Frustrating spins 2 on a bow tie

All 5 sites have spin s = 2. H = Σ J Sᵢ·Sⱼ over 6 bonds:
J = 4 on 1–2, 1–4, 2–3
J = 1 on 1–5
J = x on 1–3, 4–5
As x rises from 0, bound the first point x* at which the ground state's total spin changes.

Bounds are rounded outwards (lower ones down, upper ones up), and the intercepts and slopes of the states' lines are rounded up. Percentages come from the printed bounds.

Write H = A + xB. For x ≤ 0, Lieb–Mattis applies to the sublattices {1,3} and {2,4,5}, of spins 2×2 = 4 and 3×2 = 6, so S = 2. Let E be the lowest energy with S = 2, and F that of the other 10 sectors. Certified diagonalization (<0.1 s) gives, at x = 0:
S | multiplets | energy ≥ | slope ⟨B⟩ ≤
0 | 16 | −55.283 | 0.854
1 | 45 | −59.857 | 3.350
2 | 65 | −63.374 | 7.385
3 | 70 | −60.639 | 6.625
4 | 64 | −55.847 | 6.088
5 | 51 | −47.976 | 5.894
The 5 sectors left out have energy ≥ −36.297.

Split B into solvable pieces:
  S₁·S₃ ≥ −2×(2 + 1) = −6
  S₄·S₅ ≥ −2×(2 + 1) = −6
So B ≥ −6 − 6 = −12. By Weyl, F ≥ −60.639 − 12x while E's state at x = 0 gives E ≤ −63.373 + 7.385x, so x* ≥ 2.734/19.385 ≥ 0.141.

E and F are concave, so they lie above their chords and below their states' lines ⟨A⟩ + x⟨B⟩. The spin holds while one of E's lines is under F's chords, and has changed once one of F's lines is under E's chords. A coarse scan first finds the spin changed at x = 3, so start there.
x = 3: E ≥ −59.513 with line −52.22 − 2.43x, and F ≥ −61.568 (S = 1) with line −45.47 − 5.365x.
  −63.373 + 7.385x minus F's chord is −2.734 at 0 and 20.35 at 3, so x* ≥ 3×2.734/23.084 ≥ 0.35.
  −45.47 − 5.365x minus E's chord is 17.904 at 0 and −2.052 at 3, so x* ≤ 3×17.904/19.956 ≤ 2.70.
x = 2: E ≥ −57.781 with line −55.439 − 1.17x, and F ≥ −57.26 (S = 1) with line −52.3 − 2.479x.
  −63.373 + 7.385x minus F's chord is −2.734 at 0 and 8.657 at 2, so x* ≥ 2×2.734/11.391 ≥ 0.48.
  −45.47 − 5.365x minus E's chord is 1.581 at 2 and −2.052 at 3, so x* ≤ 2 + 1×1.581/3.633 ≤ 2.44.
x = 1: E ≥ −57.457 with line −58.972 + 1.516x, and F ≥ −57.139 (S = 1) with line −58.911 + 1.773x.
  −63.373 + 7.385x minus F's chord is −2.734 at 0 and 1.151 at 1, so x* ≥ 1×2.734/3.885 ≥ 0.70.
x = 0.9: E ≥ −57.669 with line −60.201 + 2.815x, and F ≥ −57.33 (S = 1) with line −59.158 + 2.033x.
  [0, 0.9] is safe: at worst, where two of E's lines meet at 3.172/4.57, −58.247 < −58.088.
  [0.9, 1] is safe: at worst, where two of E's lines meet at 1.229/1.299, −57.537 < −57.242.
  −58.972 + 1.516x minus F's chord is −0.317 at 1 and 1.32 at 2, so x* ≥ 1 + 1×0.317/1.637 ≥ 1.19.
x = 1.5: E ≥ −57.3493 with line −56.6017 − 0.4983x, and F ≥ −56.6632 (S = 1) with line −56.6665 + 0.0023x.
  [1, 1.5] is safe: at worst, where two of E's lines meet at 2.3703/2.0143, −57.188 < −56.971.
  [1.5, 2] is safe: at worst, at 2, −57.779 < −57.260.
  −55.439 − 1.17x minus F's chord is −0.519 at 2 and 2.619 at 3, so x* ≥ 2 + 1×0.519/3.138 ≥ 2.16.
x = 2.5: E ≥ −58.4978 with line −54.2432 − 1.7018x, and F ≥ −59.0662 (S = 1) with line −47.7848 − 4.5124x.
  −55.439 − 1.17x minus F's chord is −0.519 at 2 and 0.7022 at 2.5, so x* ≥ 2 + 0.5×0.519/1.2212 ≥ 2.21.
  −47.7848 − 4.5124x minus E's chord is 0.9714 at 2 and −0.568 at 2.5, so x* ≤ 2 + 0.5×0.9714/1.5394 ≤ 2.32.
x = 2.25: E ≥ −58.1062 with line −54.8786 − 1.4344x, and F ≥ −58.0351 (S = 1) with line −49.7692 − 3.6736x.
  [2, 2.25] is safe: at worst, at 2.25, −58.106 < −58.036.
  −54.8786 − 1.4344x minus F's chord is −0.0709 at 2.25 and 0.6016 at 2.5, so x* ≥ 2.25 + 0.25×0.0709/0.6725 ≥ 2.2763.
  −49.7692 − 3.6736x minus E's chord is 0.0714 at 2.25 and −0.4554 at 2.5, so x* ≤ 2.25 + 0.25×0.0714/0.5268 ≤ 2.2839.

So 2.2763 ≤ x* ≤ 2.2839. The width is 0.33% of the lower end, and Weyl's bound reached 6.2% of that end. To first order in x, S = 1 would cross at (−59.857 + 63.374)/(7.385 − 3.35) ≈ 0.872. Classical spins start to cant near 0.800. Further diagonalization finds a ground state with S = 1 at x = 2.29 and 3; S = 0 at x = 5; S = 1 at x = 10.